Be₂⁷⁺ at a bond length of 1, lowest πg state: from a local energy fitted at a few configurations to a proof

An electron moves around two fixed nuclei on the z axis: A, of charge 4, at z = −0.5, and B, of charge 4, at z = 0.5. Its distances are a from A and b from B. E is the lowest level with angular momentum 1 about the z axis that is odd in z. In atomic units, without the constant Coulomb energy between A and B,
  H = −∇²/2 + V, with V = −4/a − 4/b.
A large variational calculation gives E ≈ −3.69526 (computed), and the continuum for this symmetry starts at 0. The task is to prove a lower bound without a basis set.

Use the prolate spheroidal coordinates λ = a + b and μ = a − b, and let p = λ² − μ², so that λ ≥ 1, −1 ≤ μ ≤ 1 and V = −16λ/p. The lowest state is unique and has no nodes beyond those that its symmetry forces, so it is χ times a function of λ and μ that is even in μ, where χ = (x + iy)z. As ∇²χ = 0, ∇²(χf) = χΔf, where Δf = ∇²f + 2∇χ·∇f/χ. Then
  |∇λ|² = 4(λ² − 1)/p, |∇μ|² = 4(1 − μ²)/p, ∇λ·∇μ = 0, Δλ = 24λ/p − 8/(λp), Δμ = 8/(μp) − 24μ/p.

The local energy of φ = χ exp(−S) is
  W = Hφ/φ = V + ΔS/2 − |∇S|²/2.
For any state ψ of this form, integration by parts gives ⟨ψ|H − W|ψ⟩ = ∫|∇ψ − ψ∇φ/φ|²/2 ≥ 0, so E ≥ inf W (Barta's inequality). Here S must be finite inside the region. It may have cusps, but no kink across a surface, which would add a delta function to W. It is easy to choose the coefficients that maximize the lowest W on a sample of configurations, but that proves nothing, since the optimum tends to push W down wherever it is not sampled. So minimize W numerically to find a counterexample, a simple configuration where W is lower, add it to the sample, and optimize again. The coefficients are rounded one at a time, optimizing the rest again. Rounding can lower W a little. The final bound is a round number just below inf W, and its gap to E comes from the printed numbers. Where W can diverge, the constraint is that its leading coefficient is not negative. Limits are for ε → 0⁺.

Take S = αλ + β ln(λ) + γμ², for which
  W = −2β(λ² − 1)/(λ²p) − 4β/(λ²p) − 4α/(λp) + 4γ(1 − μ²)/p + 4(3β + 2γ)/p + 4(3α − 4)λ/p − 24γμ²/p − 8γ²μ²(1 − μ²)/p − 2(β/λ + α)²(λ² − 1)/p.
The last two terms of S were picked by scanning about 25 simple ones, with constants sized from the variational wave function. That scan already optimized S over all configurations, and proved E ≥ −3.736 with
  S = 1.27λ + 0.47 ln(λ) − 0.134μ².
Here the coefficients are found again from a sample, and the known optimum's gap to E sets how finely to round, and when to stop.

Begin with a sample of typical configurations, drawn at random from the variational wave function and moved to the nearest points of a coarse grid:
  λ = 3, μ = 1 (on the axis, 1.0 from B): W = −2α² − 4αβ/3 − 2β²/9 + 13α/3 + 11β/9 − 2γ − 6
  λ = 2, μ = 1 (on the axis, 0.50 from B): W = −2α² − 2αβ − β²/2 + 22α/3 + 19β/6 − 16γ/3 − 32/3
  λ = 2, μ = 0.5 (0.75 from B): W = −8α²/5 − 8αβ/5 − 2β²/5 − 2γ²/5 + 88α/15 + 38β/15 + 4γ/3 − 128/15
  λ = 1.4, μ = 1 (on the axis, 0.20 from B): W = −2α² − 20αβ/7 − 50β²/49 + 305α/21 + 1375β/147 − 50γ/3 − 70/3

Round 1. The best coefficients for the sample are about γ = −0.86, β = −5.58 and α = 4.01, and the lowest W in it is then −2.968. That is above the computed E, so W must be lower somewhere else.
A counterexample is λ = 1, μ = 1 − ε (at B), where
  εW → 4α + 4β − 8γ − 8.
With these coefficients that is −7.4, so W → −∞. Add it to the sample.

Round 2. The best coefficients for the sample are about γ = −0.61, β = −1.726 and α = 2.506, and the lowest W in it is then −3.485. That is above the computed E, so W must be lower somewhere else.
A counterexample is λ = 1, μ = 0 (between A and B, in the midplane), where
  W = 8α + 8β + 12γ − 16.
With these coefficients that is −17.1. Add it to the sample.

Round 3. The best coefficients for the sample are about γ = −0.14, β = 0.48 and α = 1.266, and the lowest W in it is then −3.714.
A counterexample is λ = 2.6, μ = 0 (in the midplane), where
  W ≈ −6.1538 + 4.3878α + 1.4355β + 1.7751γ − (1.3054α + 0.50209β)².
With these coefficients that is −3.744. Add it to the sample.

Round 4. The best coefficients for the sample are about γ = −0.13, β = 0.49 and α = 1.251, and the lowest W in it is then −3.724.
A counterexample is λ = 2.4, μ = 1 (on the axis, 0.70 from B), where
  W ≈ −8.0672 + 5.7003α + 2.0279β − 3.3613γ − (1.4142α + 0.58926β)².
With these coefficients that is −3.741. Add it to the sample.

Round 5. The best coefficients for the sample are about γ = −0.133, β = 0.47 and α = 1.264, and the lowest W in it is then −3.726.
A counterexample is λ = 1, μ = 0.997 (between A and B, 0.0015 from B), where
  W ≈ −2670.6727 + 1335.3363α + 1335.3363β − 2642.6727γ − (2.8199418γ)².
With these coefficients that is −3.865. Add it to the sample.

Round 6. The best coefficients for the sample are about γ = −0.133, β = 0.47 and α = 1.265, and the lowest W in it is then −3.727.
A counterexample is λ = 1, μ = 0.9 (between A and B, 0.050 from B), where
  W = −6.48γ² + 800α/19 + 800β/19 − 1068γ/19 − 1600/19.
With these coefficients that is −3.797. Add it to the sample.

Round 7. The best coefficients for the sample are about γ = −0.133, β = 0.48 and α = 1.257, and the lowest W in it is then −3.727.
A counterexample is λ = 1, μ = 0.8 (between A and B, 0.10 from B), where
  W ≈ −44.4 + 22.2α + 22.2β − 16.4γ − (2.26γ)².
With these coefficients that is −3.748. Add it to the sample.

Round 8. The best coefficients for the sample are about γ = −0.133, β = 0.48 and α = 1.258, and the lowest W in it is then −3.728.
A counterexample is λ = 2.5, μ = 0.7 (0.90 from B), where
  W ≈ −6.9444 + 4.9306α + 1.6806β − 0.29861γ − (1.3502α + 0.54006β)² − (0.58914γ)².
With these coefficients that is −3.734. Add it to the sample.

Round 9. The best coefficients for the sample are about γ = −0.134, β = 0.46 and α = 1.277, and the lowest W in it is then −3.733.
A counterexample is λ = 1, μ = 0.7 (between A and B, 0.15 from B), where
  W = −3.92γ² + 800α/51 + 800β/51 − 172γ/51 − 1600/51.
With these coefficients that is −3.744. Add it to the sample.

Round 10. The best coefficients for the sample are about γ = −0.134, β = 0.46 and α = 1.278, and the lowest W in it is then −3.733.
A counterexample is λ = 2.8, μ = 0.7 (1.1 from B), where
  W ≈ −6.0952 + 4.3771α + 1.3258β − 0.23401γ − (1.3643α + 0.48724β)² − (0.52154γ)².
With these coefficients that is −3.737. Add it to the sample.

Round 11. The best coefficients for the sample are about γ = −0.136, β = 0.47 and α = 1.268, and the lowest W in it is then −3.734.
A counterexample is λ = 1, μ = 0.5 (between A and B, 0.25 from B), where
  W = −2γ² + 32α/3 + 32β/3 + 20γ/3 − 64/3.
With these coefficients that is −3.738. Add it to the sample.

Round 12. The best coefficients for the sample are about γ = −0.135, β = 0.47 and α = 1.268, and the lowest W in it is then −3.733.
No configuration is much lower now. With S = 1.268λ + 0.47 ln(λ) − 0.135μ², the inequality W ≥ −3.736, with its denominators cleared, was verified rigorously for all configurations by Bernstein subdivision. That proves E ≥ −3.736, which leaves a gap of 0.041 to the computed E. This bound is the same as the one that the scan had already proved. Without rounding, the lowest W in the sample could reach −3.733 (computed). So no coefficients can give more than about that, and the rest of the gap needs more terms.